A one-dimensional mixture of three Bose gases and one Fermi gas with contact repulsion

Spinless particles fill an infinite line, with ħ = 1, total density 1 and pair potentials λc δ(x − x′). We bound the ground-state energy per particle, E, at λ = 0.05, 0.1, 0.5 and 2.

Species | Density | Mass | c with A | c with B | c with C | c with D
A (boson) | 0.3 | 1 | 8 | 2 | 2 | 3
B (boson) | 0.4 | 1 | 2 | 6 | 1 | 5
C (boson) | 0.1 | 1 | 2 | 1 | 5 | 3
D (fermion) | 0.2 | 2 | 3 | 5 | 3 | –

Bounds on E and e(γ) are rounded outwards (lower ones down, upper ones up). Gaps come from the printed numbers.

A Lieb–Liniger gas of density n, inverse mass μ and coupling g has the energy density μn³e(γ)/2, with γ = g/(μn). Here e rises from γ at weak coupling to π²/3, and is enclosed from its integral equation, at the unrounded γ. The lowest state of any symmetry is bosonic, so this is a lower bound for any set of species that share μ and g. Split H into such pieces, where the μ's of those that hold a species add to at most its 1/mass, and the g's of those that hold a pair to at most its λc. The pieces' energies add to a lower bound. Like fermions never meet, so their coupling counts as ∞.

λ | Piece | n | μ | g | γ | e(γ) ≥ | Energy
0.05 | ABCD | 1 | 0.12 | 0.05 | 0.417 | 0.3136 | 0.01882
0.05 | ABD | 0.9 | 0.1 | 0.05 | 0.556 | 0.3995 | 0.01456
0.05 | ACD | 0.6 | 0.062 | 0.05 | 1.34 | 0.7969 | 0.00534
0.05 | BD | 0.6 | 0.2 | 0.15 | 1.25 | 0.7557 | 0.01632
0.05 | CD | 0.3 | 0.018 | 0.05 | 9.26 | 2.255 | 0.00055
0.05 | A | 0.3 | 0.718 | 0.25 | 1.16 | 0.7153 | 0.00693
0.05 | B | 0.4 | 0.58 | 0.05 | 0.216 | 0.1760 | 0.00327
0.05 | C | 0.1 | 0.8 | 0.1 | 1.25 | 0.7557 | 0.00030
So E ≥ 0.0660.
0.1 | ABCD | 1 | 0.13 | 0.1 | 0.769 | 0.5206 | 0.03384
0.1 | ABD | 0.9 | 0.11 | 0.1 | 1.01 | 0.6440 | 0.02582
0.1 | ACD | 0.6 | 0.063 | 0.1 | 2.65 | 1.254 | 0.00853
0.1 | BD | 0.6 | 0.197 | 0.3 | 2.54 | 1.223 | 0.02602
0.1 | A | 0.3 | 0.697 | 0.5 | 2.39 | 1.178 | 0.01108
0.1 | B | 0.4 | 0.563 | 0.1 | 0.444 | 0.3311 | 0.00597
0.1 | C | 0.1 | 0.807 | 0.3 | 3.72 | 1.524 | 0.00061
So E ≥ 0.1118. Unused coupling: CD 0.1.
0.5 | ABCD | 1 | 0.21 | 0.5 | 2.38 | 1.175 | 0.1234
0.5 | ABD | 0.9 | 0.17 | 0.5 | 3.27 | 1.420 | 0.0880
0.5 | AC | 0.4 | 0.24 | 0.5 | 5.21 | 1.802 | 0.0138
0.5 | BD | 0.6 | 0.116 | 0.79 | 11.4 | 2.397 | 0.0300
0.5 | A | 0.3 | 0.38 | 2.5 | 21.9 | 2.767 | 0.0142
0.5 | B | 0.4 | 0.504 | 1.21 | 6.00 | 1.918 | 0.0309
0.5 | C | 0.1 | 0.55 | 1.5 | 27.3 | 2.858 | 0.0008
0.5 | D | 0.2 | 0.004 | ∞ | ∞ | 3.289 | 0.0001
So E ≥ 0.301. Unused coupling: AD 0.5, BD 0.71, CD 1.
2 | ABCD | 1 | 0.37 | 2 | 5.41 | 1.833 | 0.339
2 | ABD | 0.9 | 0.128 | 0.92 | 7.99 | 2.144 | 0.100
2 | AB | 0.7 | 0.29 | 1.08 | 5.32 | 1.820 | 0.091
2 | AC | 0.4 | 0.209 | 2 | 23.9 | 2.805 | 0.019
2 | A | 0.3 | 0.003 | 10 | 11100 | 3.288 | 0.0001
2 | B | 0.4 | 0.212 | 8 | 94.3 | 3.154 | 0.021
2 | C | 0.1 | 0.421 | 6 | 143 | 3.199 | 0.001
2 | D | 0.2 | 0.002 | ∞ | ∞ | 3.289 | 0.00003
So E ≥ 0.57. Unused coupling: AD 3.08, BD 7.08, CD 4.

From above, a group of species shares one Lieb–Liniger wavefunction, with μ averaged over its particles and g over its pairs. Groups that overlap are independent, and add the mean field λc n n′ for each two of their species. Separate domains divide the line; n is then the density inside one, and its energy is weighted by its share.

λ | Group | Domain (share) | n | μ | g | γ | e(γ) ≤ | Energy
0.05 | A | 1 (1) | 0.3 | 1 | 0.4 | 1.33 | 0.7925 | 0.01070
0.05 | B | 1 (1) | 0.4 | 1 | 0.3 | 0.750 | 0.5103 | 0.01633
0.05 | C | 1 (1) | 0.1 | 1 | 0.25 | 2.50 | 1.212 | 0.00061
0.05 | D | 1 (1) | 0.2 | 0.5 | ∞ | ∞ | 3.290 | 0.00658
Mean field adds 0.04900, so E ≤ 0.0833.
0.1 | A | 1 (1) | 0.3 | 1 | 0.8 | 2.67 | 1.261 | 0.01702
0.1 | B | 1 (1) | 0.4 | 1 | 0.6 | 1.50 | 0.8624 | 0.02760
0.1 | C | 1 (1) | 0.1 | 1 | 0.5 | 5.00 | 1.769 | 0.00088
0.1 | D | 1 (1) | 0.2 | 0.5 | ∞ | ∞ | 3.290 | 0.00658
Mean field adds 0.09800, so E ≤ 0.1501.
0.5 | A | 1 (0.73) | 30/73 | 1 | 4 | 9.73 | 2.292 | 0.0581
0.5 | B | 1 (0.73) | 40/73 | 1 | 3 | 5.48 | 1.844 | 0.1107
0.5 | C | 1 (0.73) | 10/73 | 1 | 2.5 | 18.3 | 2.679 | 0.0025
0.5 | D | 2 (0.27) | 20/27 | 0.5 | ∞ | ∞ | 3.290 | 0.0903
Mean field adds 0.2329, so E ≤ 0.495.
2 | ABC | 1 (0.8) | 1 | 1 | 241/32 | 7.53 | 2.100 | 0.840
2 | D | 2 (0.2) | 1 | 0.5 | ∞ | ∞ | 3.290 | 0.165
So E ≤ 1.01.

Method | λ = 0.05 | λ = 0.1 | λ = 0.5 | λ = 2
E ≥, pieces of one species (0.03 s per λ) | 0.0342 | 0.0520 | 0.108 | 0.14
E ≥, pieces of up to two species (0.1 s) | 0.0599 | 0.1005 | 0.259 | 0.40
E ≥, pieces of up to three species (0.2 s) | 0.0657 | 0.1110 | 0.292 | 0.54
E ≥, pieces of up to four species (0.2 s) | 0.0660 | 0.1118 | 0.301 | 0.57
E ≤, all independent | 0.0833 | 0.1501 | 0.599 | 2.11
E ≤, one group | 1.4805 | 1.4805 | 1.481 | 1.49
E ≤, all apart | 0.1815 | 0.2860 | 0.723 | 1.16
E ≤, best grouping | 0.0833 | 0.1501 | 0.495 | 1.01
best gap/upper bound | 21% | 26% | 39% | 44%